Completing the square for a well between two plateaus

(a) A particle on the line has H = −d²/dx² + V with V = (1/4) tanh⁴x + 8 tanh²x + 4 tanh x (ħ²/2m = 1). E₀ is its lowest energy. Bound E₀ from below by factorizing H, and from above by a trial state.
(b) As in (a), with V = (1/2) tanh⁴x + 8 tanh²x + 4 tanh x.
(c) As in (a), with V = 9 tanh⁴x + 8 tanh²x + 4 tanh x.

Bounds are rounded outwards (lower ones down, upper ones up). Gaps, and the percentages by which bounds miss, come from the rounded numbers as printed.

(a) Put t = tanh x ∈ (−1, 1), so that t′ = 1 − t² and V = t⁴/4 + 8t² + 4t, which tends to 17/4 on the left and 49/4 on the right.

For real W(x), integrating ‖ψ′ + Wψ‖² by parts gives H = A†A + U, with A = d/dx + W and U = V + W′ − W². As A†A ≥ 0, E₀ ≥ inf U, and a number lies under U if the difference can be written with no negative term.

With W = at, U = t⁴/4 + (−a² − a + 8)t² + 4t + a, and inf U is largest near a = 1.57. For W = 3t/2,
  W′ = 3/2 − 3t²/2 and W² = 9t²/4
  U = t⁴/4 + 17t²/4 + 4t + 3/2
  U − 1/2 = t⁴/4 + 17t²/4 + 4t + 1 = 4(t + 1/2)² + t⁴/4 + t²/4 ≥ 0
so E₀ ≥ 1/2 = 0.5.

With W = bt + a, U = t⁴/4 + (−b² − b + 8)t² + (4 − 2ab)t + b − a², and inf U is largest near a = 0.835 and b = 2.40. For W = 12t/5 + 5/6,
  W′ = 12/5 − 12t²/5 and W² = 144t²/25 + 4t + 25/36
  U = t⁴/4 − 4t²/25 + 307/180
  U − 151/90 = t⁴/4 − 4t²/25 + 1/36 = (1/4)(t² − 1/3)² + t²/150 ≥ 0
so E₀ ≥ 151/90 > 1.67777.

Upper bound. The mean energy of any trial state is at least E₀. Take ψ = φ = e^(−41x/50) (sech x)^(119/50), so that ψ′/φ = −119t/50 − 41/50. Averaging over the normalized φ², (n + 119/25)⟨tⁿ⁺¹⟩ = n⟨tⁿ⁻¹⟩ − (41/25)⟨tⁿ⟩, so ⟨t⟩ = −41/119, ⟨t²⟩ = 97/357 and ⟨t⁴⟩ = 3721/26481. Then
  kinetic = ⟨14161t²/2500 + 4879t/1250 + 1681/2500⟩ = 11543/7500 − 1681/1250 + 1681/2500 = 13/15
  potential = ⟨t⁴/4 + 8t² + 4t⟩ = 3721/105924 + 776/357 − 164/119 = 213679/257244
and E₀ ≤ 13/15 + 213679/257244 < 1.69732.

So 1.67777 ≤ E₀ ≤ 1.69732, a gap of 0.89% of the zero-point energy (2.20). Numerically (uncertified) E₀ ≈ 1.697124. On the same scale the lower bounds 0.50000 and 1.67777 miss it by 54% and 0.88%, and the upper by 0.0089%. In the numerical state, and for the last W, ⟨A†A⟩ makes up under 1% of E₀ − 151/90 and ⟨U − 151/90⟩ the rest.

(b) Put t = tanh x ∈ (−1, 1), so that t′ = 1 − t² and V = t⁴/2 + 8t² + 4t, which tends to 9/2 on the left and 25/2 on the right.

With W = at, U = t⁴/2 + (−a² − a + 8)t² + 4t + a, and inf U is largest near a = 1.60. For W = 3t/2,
  W′ = 3/2 − 3t²/2 and W² = 9t²/4
  U = t⁴/2 + 17t²/4 + 4t + 3/2
  U − 1/2 = t⁴/2 + 17t²/4 + 4t + 1 = 4(t + 1/2)² + t⁴/2 + t²/4 ≥ 0
so E₀ ≥ 1/2 = 0.5.

Upper bound. Take ψ = φ = e^(−3x/4) (sech x)^(9/4), so that ψ′/φ = −9t/4 − 3/4. Averaging over the normalized φ², (n + 9/2)⟨tⁿ⁺¹⟩ = n⟨tⁿ⁻¹⟩ − (3/2)⟨tⁿ⟩, so ⟨t⟩ = −1/3, ⟨t²⟩ = 3/11 and ⟨t⁴⟩ = 61/429. Then
  kinetic = ⟨81t²/16 + 27t/8 + 9/16⟩ = 243/176 − 9/8 + 9/16 = 9/11
  potential = ⟨t⁴/2 + 8t² + 4t⟩ = 61/858 + 24/11 − 4/3 = 263/286
and E₀ ≤ 9/11 + 263/286 = 497/286 < 1.738.

So 0.500 ≤ E₀ ≤ 1.738, a gap of 56% of the zero-point energy (2.23). Numerically (uncertified) E₀ ≈ 1.7311. On the same scale the lower bound misses it by 55%, and the upper by 0.31%. In the numerical state, ⟨A†A⟩ makes up 32% of E₀ − 1/2 and ⟨U − 1/2⟩ the other 68%.

(c) Put t = tanh x ∈ (−1, 1), so that t′ = 1 − t² and V = 9t⁴ + 8t² + 4t, which tends to 13 on the left and 21 on the right.

With W = at, U = 9t⁴ + (−a² − a + 8)t² + 4t + a, and inf U is largest near a = 2.15. For W = 2t,
  W′ = 2 − 2t² and W² = 4t²
  U = 9t⁴ + 2t² + 4t + 2
  U − 19/20 = 9t⁴ + 2t² + 4t + 21/20 = 9(t² − 1/6)² + 5(t + 2/5)² ≥ 0
so E₀ ≥ 19/20 = 0.95.

With W = bt + a, U = 9t⁴ + (−b² − b + 8)t² + (4 − 2ab)t + b − a², and inf U is largest near a = 0.684 and b = 2.92. For W = 3t + 2/3,
  W′ = 3 − 3t² and W² = 9t² + 4t + 4/9
  U = 9t⁴ − 4t² + 23/9
  U − 19/9 = 9t⁴ − 4t² + 4/9 = 9(t² − 2/9)² ≥ 0
so E₀ ≥ 19/9 > 2.111.

Upper bound. Take ψ = φ = e^(−3x/5) (sech x)^(16/5), so that ψ′/φ = −16t/5 − 3/5. Averaging over the normalized φ², (n + 32/5)⟨tⁿ⁺¹⟩ = n⟨tⁿ⁻¹⟩ − (6/5)⟨tⁿ⟩, so ⟨t⟩ = −3/16, ⟨t²⟩ = 49/296 and ⟨t⁴⟩ = 81/1316. Then
  kinetic = ⟨256t²/25 + 96t/25 + 9/25⟩ = 1568/925 − 18/25 + 9/25 = 247/185
  potential = ⟨9t⁴ + 8t² + 4t⟩ = 729/1316 + 49/37 − 3/4 = 27469/24346
and E₀ ≤ 247/185 + 27469/24346 < 2.464.

So 2.111 ≤ E₀ ≤ 2.464, a gap of 12% of the zero-point energy (2.93). Numerically (uncertified) E₀ ≈ 2.4539. On the same scale the lower bounds 0.950 and 2.111 miss it by 51% and 12%, and the upper by 0.34%. In the numerical state, and for the last W, ⟨A†A⟩ makes up 7% of E₀ − 19/9 and ⟨U − 19/9⟩ the other 93%.